Ising model on the triangular lattice, with J₁, J₂, J₃ and Y

The infinite triangular lattice consists of the integer points (x, y), with metric R² = x² + xy + y². Each site has a spin σ = ±1, and H = Σ J σᵢσⱼ + Σ Y σᵢσⱼσₖσₗ, counting each pair once, with couplings labelled by symmetry class. Y acts on every image of the 4-site cluster (0,0), (1,0), (2,0), (0,1) (12 per site).

class | R² | example | pairs per site
1 | 1 | (0,0) to (1,0) | 3
2 | 3 | (0,0) to (1,1) | 3
3 | 4 | (0,0) to (2,0) | 3

Bound the ground-state energy per site, E₀, for (J₁, J₂, J₃, Y) = (−12, 12, 9, −4), (3, 1, 2, 1), (4, 2, −1, −1), (12, 9, 10, 1) and (20, 7, 7, 1).

With spatial averages C = ⟨σᵢσⱼ⟩ and U = ⟨σᵢσⱼσₖσₗ⟩, the energy per site is E = 3J₁C₁ + 3J₂C₂ + 3J₃C₃ + 12YU. An inequality that holds in every state of a small cluster can be averaged over all the cluster's symmetry images. That makes it a linear constraint on these moments in any configuration, periodic or not. Below, a, b, c, … are the values on a cluster's sites, in order, and brackets give the classes of their pairs. Each step adds a constraint that the last optimum violates, and minimizes E again. The steps were picked from a wider search, with the final certificate known.

For (−12, 12, 9, −4), E = −36C₁ + 36C₂ + 27C₃ − 48U. Term by term, E ≥ −147 at the moments (C₁, C₂, C₃, U) = (1, −1, −1, 1).
On the straight row a (0,0), b (1,0), c (2,0) [ab, bc in class 1; ac in 3], ⟨(a−b+c)²⟩ = 3 − 4C₁ + 2C₃ ≥ 1, as the sum is odd, so L₁ = 1 − 2C₁ + C₃ ≥ 0. It was −2 at the last optimum; now linear programming gives E ≥ −111 at (0, −1, −1, 1).
On the equilateral triangle a (2,0), b (0,1), c (1,2) [all pairs in class 2], (a+b+c)² ≥ 1 gives L₂ = 1 + 3C₂ ≥ 0. It was −2; now E ≥ −87 at (0, −1/3, −1, 1).
On (0,0), (2,0), (0,2) [all pairs in class 3], (a+b+c)² ≥ 1 gives L₃ = 1 + 3C₃ ≥ 0. It was −2; now E ≥ −81 at (1/3, −1/3, −1/3, 1).
On a (0,0), b (1,0), c (2,0), d (0,1) [ab, ad, bc, bd in 1; cd in 2; ac in 3; abcd in U], ⟨(1−a)(1+b)(1−c)(1−d) + (1+a)(1−b)(1+c)(1+d)⟩ = 2 − 4C₁ + 2C₂ + 2C₃ − 2U, so L₄ = 1 − 2C₁ + C₂ + C₃ − U ≥ 0. It was −4/3; now E ≥ −57 at (−1/3, −1/3, −1/3, 1).
On a (0,−1), b (−1,0), c (0,0), d (1,0), e (0,1), add these lines, whose means follow the arrows:
  2(ab + de) − (ac + bc + cd + ce) → 0, in class 1
  2(ad + be) → 4C₂
  2(ae + bd) → 4C₃
  −3(abcd + abce + acde + bcde) → −12U
Over 2⁵ states the least sum is −4, so L₅ = 1 + C₂ + C₃ − 3U ≥ 0. It was −8/3; now E ≥ −95/3 at (5/9, −1/3, 1, 5/9).
On a (1,−1), b (0,0), c (1,0), d (2,0), e (0,1), add:
  −(ab + ac + be + ce) → −4C₁
  2ae + ad + de → 4C₂
  −(abcd + bcde) → −2U
Over 2⁵ states the least sum is −2, so L₆ = 1 − 2C₁ + 2C₂ − U ≥ 0. It was −4/3; now E ≥ −91/3 at (1/9, −1/3, −1/3, 1/9).
The certificate is E + 91/3 = (7/3)L₂ + 17L₄ + 10L₅ + L₆, in which no term is negative. From above, a search of periodic cells suggests σ = −1 only where x − y ≡ 0, 1, 2 mod 6 (6-site cell). Per cell 8 of 18, 12 of 18 and 12 of 18 pairs are antiparallel, which matches the optimum, so E₀ = −91/3.
Relative to the ordering energy (a uniformly random configuration’s energy minus this one’s), 91/3, the gap went 385%, 266%, 187%, 167%, 88%, 4.4%, 0, and dropping one constraint reopens it to 8.8% (L₄), 88% (L₅) or 4.4% (L₆). Dropping just L₂ costs nothing. For general couplings the multipliers are (2J₁ + 3J₂ + 3J₃ + 8Y)/3 on L₂, (6J₃ + 8Y − J₁)/2 on L₄, (J₁ − 8Y)/2 on L₅ and −J₁ − 3J₃ − 4Y on L₆. Varying Y alone, the proof holds for −39/8 ≤ Y ≤ −15/4. Below −39/8 the structure is beaten by σ = +1 everywhere, with moments (1, 1, 1, 1).

For (3, 1, 2, 1), E = 9C₁ + 3C₂ + 6C₃ + 12U. With L₁ to L₆, E ≥ −24 at (−1, −1/3, −1/3, −1).
On (0,0), (1,0), (0,1) [all pairs in class 1], (a+b+c)² ≥ 1 gives L₇ = 1 + 3C₁ ≥ 0. It was −2; now E ≥ −18 at (−1/3, −1/3, −1/3, −1).
On the sites of L₄, ⟨(1−a)(1−b)(1−c)(1−d) + (1+a)(1+b)(1+c)(1+d)⟩ = 2 + 8C₁ + 2C₂ + 2C₃ + 2U, so L₈ = 1 + 4C₁ + C₂ + C₃ + U ≥ 0. It was −2; now E ≥ −27/2 at (1/6, −1/3, −1/3, −1).
On the sites of L₄, ⟨(1−a)(1+b)(1−c)(1+d) + (1+a)(1−b)(1+c)(1−d)⟩ = 2 − 4C₁ − 2C₂ + 2C₃ + 2U, so L₉ = 1 − 2C₁ − C₂ + C₃ + U ≥ 0. It was −1/3; now E ≥ −38/3 at (1/9, −1/3, −1/9, −1).
On the sites of L₄, ⟨(1−a)(1−b)(1+c)(1+d) + (1+a)(1+b)(1−c)(1−d)⟩ = 2 − 4C₁ + 2C₂ − 2C₃ + 2U, so L₁₀ = 1 − 2C₁ + C₂ − C₃ + U ≥ 0. It was −4/9; now E ≥ −12 at (0, 0, 0, −1).
On the sites of L₅, add:
  2(ab + de) + ac + bc + cd + ce → 8C₁
  2(ad + be) → 4C₂
  2(ae + bd) → 4C₃
  3(abcd + abce + acde + bcde) → 12U
Over 2⁵ states the least sum is −4, so L₁₁ = 1 + 2C₁ + C₂ + C₃ + 3U ≥ 0. It was −2; now E ≥ −6 at (−1/3, 1, −1/3, −1/3).
The certificate is E + 6 = (3/5)L₃ + (3/10)L₈ + (39/10)L₁₁ + (6/5)(1 − C₂). Take σ = −1 only where x − y ≡ 0 mod 3 (3-site √3×√3 cell). Per cell 6 of 9, 0 of 9 and 6 of 9 pairs are antiparallel, which matches the optimum, so E₀ = −6.
Relative to the ordering energy, 6, the gap went 300%, 200%, 125%, 111%, 100%, 0, and dropping one constraint reopens it to 100% (L₁₁). Dropping just L₃ or L₈ costs nothing. For general couplings the multipliers are (5J₃ − J₁ − 4Y)/5 on L₃, (9J₁ − 24Y)/10 on L₈, (48Y − 3J₁)/10 on L₁₁ and (3J₁ − 15J₂ + 12Y)/5 on (1 − C₂). Varying Y alone, the proof holds for 1/2 ≤ Y ≤ 9/8.

For (4, 2, −1, −1), E = 12C₁ + 6C₂ − 3C₃ − 12U. With L₁ to L₁₁, E ≥ −47/3 at (−1/3, −1/3, 1, 5/9).
On the sites of L₄, ⟨(1−a)(1+b)(1+c)(1+d) + (1+a)(1−b)(1−c)(1−d)⟩ = 2 + 2C₂ − 2C₃ − 2U, so L₁₂ = 1 + C₂ − C₃ − U ≥ 0. It was −8/9; now E ≥ −13 at (−1/3, 1, 1, 1).
On a (0,0), b (1,0), c (2,0), d (0,1), e (1,1), f (0,2), add:
  2(bd + be + de) → 6C₁
  −(ac + af + cf) → −3C₃
  −(abcd + abce + abdf + adef + bcef + cdef) → −6U
Over 2⁶ states the least sum is −3, so L₁₃ = 1 + 2C₁ − C₃ − 2U ≥ 0. It was −8/3; now E ≥ −55/7 at (−5/21, −1/3, 1/21, 5/21).
On the sites of L₆, add:
  ab + ac + be + ce → 4C₁
  2ae + ad + de → 4C₂
  −(abcd + bcde) → −2U
Over 2⁵ states the least sum is −2, so L₁₄ = 1 + 2C₁ + 2C₂ − U ≥ 0. It was −8/21; now E ≥ −7 at (0, −1/3, 1/3, 1/3).
The certificate is E + 7 = (1/4)L₂ + (3/4)L₅ + (15/4)L₁₃ + (9/4)L₁₄. Take σ = −1 only at (0,0), (1,0), (1,1), (1,3), with periods (2,0), (−2,4) (8-site cell). Per cell 12 of 24, 16 of 24 and 8 of 24 pairs are antiparallel, which matches the optimum, so E₀ = −7.
Relative to the ordering energy, 7, the gap went 124%, 86%, 12%, 0, and dropping one constraint reopens it to 12% (L₅), 86% (L₁₃) or 12% (L₁₄). Dropping just L₂ costs nothing. The simpler choice of σ = −1 only where y ≡ 0 mod 2 (2-site cell) has moments (−1/3, −1/3, 1, −1/3), so the certificate's nonzero term is L₅ = 8/3, and it lies (3/4)·(8/3) = 2 above the lower bound.

For (12, 9, 10, 1), E = 36C₁ + 27C₂ + 30C₃ + 12U. With L₁ to L₁₄, E ≥ −111/5 at (−1/15, −1/3, −1/3, −1/15).
On a (1,−1), b (0,0), c (1,0), d (2,0), e (0,1), f (1,1), add:
  2(ab + be + df + ef) + ac + bc + cd + cf → 12C₁
  2(ad + ae + bf + de) → 8C₂
  2(af + bd) → 4C₃
  abcd + abcf + acdf + bcdf → 4U
Over 2⁶ states the least sum is −4, so L₁₅ = 1 + 3C₁ + 2C₂ + C₃ + U ≥ 0. It was −4/15; now E ≥ −19 at (−1/27, −1/3, −1/3, 1/9).
The certificate is E + 19 = L₂ + 6L₃ + 12L₁₅. Take σ = −1 only where 2x − y ≡ 0, 1, 2, 3 mod 8 (8-site cell). Per cell 12 of 24, 16 of 24 and 16 of 24 pairs are antiparallel, and the moments are (0, −1/3, −1/3, 0), so E₀ = −19.
Relative to the ordering energy, 19, the gap went 17%, 0, and dropping one constraint reopens it to 1.8% (L₂), 58% (L₃) or 17% (L₁₅). The simpler choice of σ = −1 only where x − y ≡ 0, 1, 2 mod 6 (6-site cell) has moments (1/9, −1/3, −1/3, 1/9), so the certificate's nonzero term is L₁₅ = 4/9, and it lies 12·(4/9) = 16/3 above the lower bound.

For (20, 7, 7, 1), E = 60C₁ + 21C₂ + 21C₃ + 12U. With L₁ to L₁₅, E ≥ −37/2 at (−1/6, −1/6, −1/3, 1/6).
On the centred hexagon a (1,0), b (2,0), c (0,1), d (1,1), e (2,1), f (0,2), g (1,2) [ab, ac, ad, bd, be, cd, cf, de, df, dg, eg, fg in 1; ae, af, bc, bg, cg, ef in 2; ag, bf, ce in 3], ⟨(a+b+c+d+e+f+g)²⟩ = 7 + 24C₁ + 12C₂ + 6C₃ ≥ 1, so L₁₆ = 1 + 4C₁ + 2C₂ + C₃ ≥ 0. It was −1/3; now E ≥ −52/3 at (−1/9, −1/9, −1/3, −1/9).
On a (0,0), b (1,0), c (2,0), d (0,1), e (1,1), f (2,1), g (0,2), add:
  bc + bd + be + ce + cf + de + ef + eg → 8C₁
  bf + bg + fg → 3C₂
  2cg + ac + ag + df → 5C₃
  abcd + abdg + bdef + cdef + defg → 5U
Over 2⁷ states the least sum is −3, so L₁₇ = 3 + 8C₁ + 3C₂ + 5C₃ + 5U ≥ 0. It was −4/9; now E ≥ −17 at (−1/6, 0, −1/3, 0).
The certificate is E + 17 = (5/4)L₃ + (33/4)L₈ + (21/4)L₁₆ + (3/4)L₁₇. Take σ = −1 only where 2x − y ≡ 0, 1, 2, 5 mod 8 (8-site cell). Per cell 14 of 24, 12 of 24 and 16 of 24 pairs are antiparallel, which matches the optimum, so E₀ = −17.
Relative to the ordering energy, 17, the gap went 8.8%, 2.0%, 0, and dropping one constraint reopens it to 5.9% (L₃), 13% (L₈), 8.8% (L₁₆) or 2.0% (L₁₇). As C₁ = −1/6 + (1/24)L₃ + (5/8)L₈ − (1/8)L₁₆ − (1/8)L₁₇, any configuration within ε of E₀ has −1/6 − (1/6)ε ≤ C₁ ≤ −1/6 + (5/66)ε.

The searches whose results were kept took 2 s.